Ground-space overlaps and the gap of a qutrit chain with a matrix-product ground state

On an infinite chain with the states |0⟩, |1⟩, |2⟩, Ω has amplitudes ⋯A(s₁)A(s₂)⋯, where
A(0) = [[0,0,0], [2,0,0], [0,1,0]]
A(1) = [[1,0,0], [0,−2,0], [0,0,1]]
A(2) = [[0,1,0], [0,0,−1], [0,0,0]]
In H = Σhᵢ, each h projects 3 adjacent sites on the kernel of their density matrix in Ω. Bound the bulk gap Δ.

All bounds are rounded outwards (lower ones down, upper ones up). Percentages come from the printed bounds.

The entries of A(s₁)A(s₂)A(s₃) give the 3-site states that occur in Ω:
(1,1): |111⟩ + 2|120⟩ + 2|201⟩ − 4|210⟩
(1,2): |112⟩ − 2|121⟩ + 2|202⟩ + 4|211⟩ − |220⟩
(1,3): −|122⟩ + 2|212⟩ − |221⟩
(2,1): 2|011⟩ + 4|020⟩ − 4|101⟩ + 8|110⟩ − 2|200⟩
(2,2): 2|012⟩ − 4|021⟩ − 4|102⟩ − 8|111⟩ + 2|120⟩ + 2|201⟩ − |210⟩
(2,3): −2|022⟩ − 4|112⟩ + 2|121⟩ + |202⟩ − |211⟩
(3,1): 2|001⟩ − 4|010⟩ + 2|100⟩
(3,2): 2|002⟩ + 4|011⟩ − |020⟩ − 2|101⟩ + |110⟩
(3,3): 2|012⟩ − |021⟩ − |102⟩ + |111⟩
They span 9 of 27 dimensions. Products of length 2 span all 3×3 matrices and 3 sites have exactly 9 zero-energy states. So on any longer stretch those differ only by their end indices, and Ω is the infinite chain's only one.

Lower bounds. Let εₘ be the least nonzero level of m consecutive terms with open ends. Terms more than 2 apart commute, so their products are ≥ 0, and ‖h‖ ≤ 1. Squaring the block and adding its translates, as Knabe did, then gives Δ ≥ (mεₘ − 2²)/(m − 2), which no length below makes positive. A semidefinite program also finds a γ for which H² − γH splits into positive m-term pieces and positive distant products, so Δ ≥ γ.
m | largest matrix | εₘ ≥ | unknowns in the program | γ | seconds
3 | 51 | 0.2103 | 458 | 0.0786 | 0.3
4 | 141 | 0.2024 | 4210 | 0.151 | 20
5 | 393 | 0.1855 | – | not run | 0.4

The transfer map E(X) = ΣA(s)XA(s)ᵀ is [[1,1,0], [4,4,1], [0,1,1]] on X₁₁,X₂₂,X₃₃, [[−2,−1], [2,−2]] on X₁₂,X₂₃ (likewise transposed) and 1 on X₁₃ (likewise transposed). From (x − 1)³(x² + 4x + 6)²(x² − 5x − 1) = 0 its top eigenvalue is λ = (5 + √29)/2, with left eigenvector L = diag(1, 1.048, 0.2500) and right R = diag(1, 4.193, 1). The next in modulus is 2.45e^(±0.80πi), so the correlation length is 1.33.

Inner products of n-site ground states are entries of Eⁿ, here block by block:
E²: [[5,5,1], [20,21,5], [4,5,2]]; [[2,4], [−8,2]]; 1
E³: [[25,26,6], [104,109,26], [24,26,7]]; [[4,−10], [20,4]]; 1
They fix δ = ‖G_XY G_YZ − G_XYZ‖, where G projects on the zero-energy states of adjacent stretches X, Y, Z. Following Fannes, Nachtergaele and Werner, cover the chain by blocks XY of m terms, s = |X| = |Z| sites apart. Each is at least εₘ(1 − G), and those projectors add up to an operator with gap at least 1 − 2δ. Averaging over the s placements gives Δ ≥ (s/m)εₘ(1 − 2δ):
3+2+3 sites: δ ≤ 0.633, no bound
3+3+3 sites: δ ≤ 0.302, Δ ≥ (3/4)·0.2024·0.396 ≥ 0.0601
4+3+4 sites: δ ≤ 0.302, Δ ≥ (4/5)·0.1855·0.396 ≥ 0.0587
Nachtergaele's martingale method instead sorts an excitation by the leftmost site Z at which it leaves the ground space. If YZ has n sites and m terms, X is infinite and δ√n < 1, then Δ ≥ εₘ(1 − δ√n)²/m:
∞+4+1 sites: δ ≤ 0.105, δ√5 ≤ 0.235, Δ ≥ 0.2103·0.765²/3 ≥ 0.0410
∞+5+1 sites: δ ≤ 0.0308, δ√6 ≤ 0.076, Δ ≥ 0.2024·0.924²/4 ≥ 0.0432
∞+6+1 sites: δ ≤ 0.0266, δ√7 ≤ 0.071, Δ ≥ 0.1855·0.929²/5 ≥ 0.0320

One site has density matrix [[0.179,0,0], [0,0.642,0], [0,0,0.179]]. A single mode Σₓe^(ikx)(Oₓ − ⟨O⟩)Ω is orthogonal to Ω, so Δ is at most its energy f/S, where f and S are the Fourier sums over all x of ⟨O₀†HOₓ⟩ and of the connected Cₓ = ⟨O₀†Oₓ⟩. Cₓ and S come from unrounded values. Leaving out each O that repeats a bound:
O | ⟨O⟩ | C₀, C₁, C₂ | f | k | S | Δ ≤
|0⟩⟨0| | 0.179 | 0.147, −0.0254, −0.00436 | 0.246 − 0.156 cos k − 0.00361 cos 2k | 0 | 0.0852 | 1.02
|0⟩⟨1| | 0 | 0.642, −0.0689, −0.0167 | 0.6845 + 0.4988 cos k + 0.05103 cos 2k | π | 0.6385 | 0.371
|0⟩⟨2| | 0 | 0.179, −0.0577, −0.0111 | 0.29075 − 0.29308 cos k + 0.031836 cos 2k | 0 | 0.035762 | 0.826
|1⟩⟨0| | 0 | 0.179, −0.0689, −0.0167 | 0.191 − 0.0715 cos k − 0.0281 cos 2k | 2π/3 | 0.326 | 0.739
Optimizing a plane wave of one tensor that replaces the A's on 1, 2, 3, 4 sites (18, 54, 162, 486 parameters, 2 s) gives Δ ≤ 0.165, 0.165, 0.163, 0.162 at k = π.

So 0.151 ≤ Δ ≤ 0.162, a width of 6.8% of the upper bound. Overlapping blocks reach 37% of the upper bound, and the martingale method 27%.